Seven pairs in 14 levels of a Dirac cone, with constant pairing

A grain has 14 twofold levels at ε₁, …, ε₁₄ = 0, 0.5, 1.1, 1.7, 2.5, 3.4, 4.7, 8.3, 9.6, 10.5, 11.3, 11.9, 12.5, 13. With b_i† creating a pair in level i and n_i = b_i†b_i = 0 or 1, H = Σ 2ε_i n_i − Σ G_ij b_i†b_j, where G_ij = 0.3 for all i and j. Bound the lowest energy E of 14 electrons that are all paired (3,432 states).

Bounds are rounded outwards (lower ones down, upper ones up). Gaps come from the printed numbers.

The best single filling of seven levels gives E ≤ 27.8 − 2.1 = 25.7. Second-order perturbation theory lowers that by 0.3²/7.2 + 0.3²/9.8 + 0.3²/9.8 + 0.3²/11.6 + … (49 terms) ≈ 0.263, to 25.437, which the bounds below show to be over E. ⟨H⟩ is linear in the positive matrix P_ij = ⟨b_i†b_j⟩ of trace 7, and a single pair's energies are ≥ −0.70, 0.66, 1.89, 3.13, …, so E ≥ 7·(−0.70) = −4.90. Yang's cap of 7·8/14 = 4 on P's eigenvalues gives E ≥ 4·(−0.70) + 3·0.66 ≥ −0.82.

Projected BCS gives E ≤ 25.3620 and diagonalization gives E ≤ 25.3583, a gain of 0.3417 on the single filling, and gaps are shares of that. Minimizing ⟨H⟩ under more and more conditions that every state obeys (⪰ 0 marks a Gram matrix) gives lower bounds:
(1) P ⪰ 0, ⟨n_i⟩ ≤ 1 and Σ⟨n_i⟩ = 7 (105 moments, 40 ms): E ≥ 10.6083, gap 4317%. This optimum has |P(1,2)| = 1.00, above √((1 − ⟨n₁⟩)(1 − ⟨n₂⟩)) = √((1 − 1.00)(1 − 1.00)), which (2) forbids.
(2) Holes, ⟨b_i b_j†⟩ ⪰ 0 (105 moments, 40 ms): E ≥ 25.3549, gap 1.0%.
(3) Positive density matrices for all 91 sets of two levels (196 moments, 0.3 s): E ≥ 25.3549, no gain to these digits.
(4) ⟨n_i n_j⟩ ⪰ 0 and Σ_j ⟨n_i n_j⟩ = 7⟨n_i⟩ (196 moments, 0.3 s): E ≥ 25.3556, gap 0.79%.
(5) The 28 matrices ⟨m b_i†b_j + (1 − m) b_j b_i†⟩ ⪰ 0, with m = n_k or 1 − n_k and i, j ≠ k (196 moments, 0.4 s): E ≥ 25.3556, no gain to these digits.
(6) Both halves of (5) separately, with Σ_(k≠i,j) ⟨n_k b_i†b_j⟩ = 6 P_ij for i ≠ j (1,288 moments, 2 s): E ≥ 25.3563, gap 0.59%.
At (5), dropping (2) gives 25.3457, (3) gives 25.3549 and (4) gives 25.3549.

Some of the moments at some of these optima (uncertified), beside the trial states':
optimum | (1) | (2) | (4) | projected BCS | diagonalization
⟨n₁⟩ | 1.00 | 1.00 | 1.00 | 1.00 | 1.00
⟨n₄⟩ | 1.00 | 1.00 | 1.00 | 1.00 | 1.00
⟨n₅⟩ | 1.00 | 1.00 | 1.00 | 1.00 | 1.00
⟨n₆⟩ | 1.00 | 0.99 | 0.99 | 0.99 | 0.99
⟨n₇⟩ | 0.80 | 0.99 | 0.99 | 0.99 | 0.99
⟨n₈⟩ | 0.06 | 0.01 | 0.01 | 0.01 | 0.01
⟨n₉⟩ | 0.04 | 0.01 | 0.01 | 0.01 | 0.01
⟨n₁₀⟩ | 0.03 | 0.004 | 0.004 | 0.004 | 0.004
⟨n₁₁⟩ | 0.02 | 0.003 | 0.003 | 0.003 | 0.003
⟨n₁₄⟩ | 0.02 | 0.002 | 0.002 | 0.002 | 0.002
P(7,1) | 0.89 | 0.005 | 0.005 | 0.004 | 0.004
P(7,6) | 0.89 | 0.01 | 0.01 | 0.01 | 0.01
P(7,8) | 0.22 | 0.06 | 0.06 | 0.05 | 0.06
P(7,9) | 0.17 | 0.04 | 0.04 | 0.04 | 0.04
P(7,14) | 0.11 | 0.02 | 0.02 | 0.03 | 0.02
P's top eigenvalue | 7.00 | 1.05 | 1.05 | 1.05 | 1.05

In all, E is 25.3563 to 25.3583, with the lower bound from step (6), whose own certificate isn't printed. Other sectors are bounded by separate runs of step (6) and of the trial states. A single electron added to level 8 blocks it and brings ε = 8.3, for an energy of 33.7402 to 33.7411, while 7 pairs have 25.3563 to 25.3583 and 8 have 41.5484 to 41.5524. The first minus the mean of the other two, an odd–even difference, is 0.2848 to 0.2888, so an unpaired electron in this level costs energy.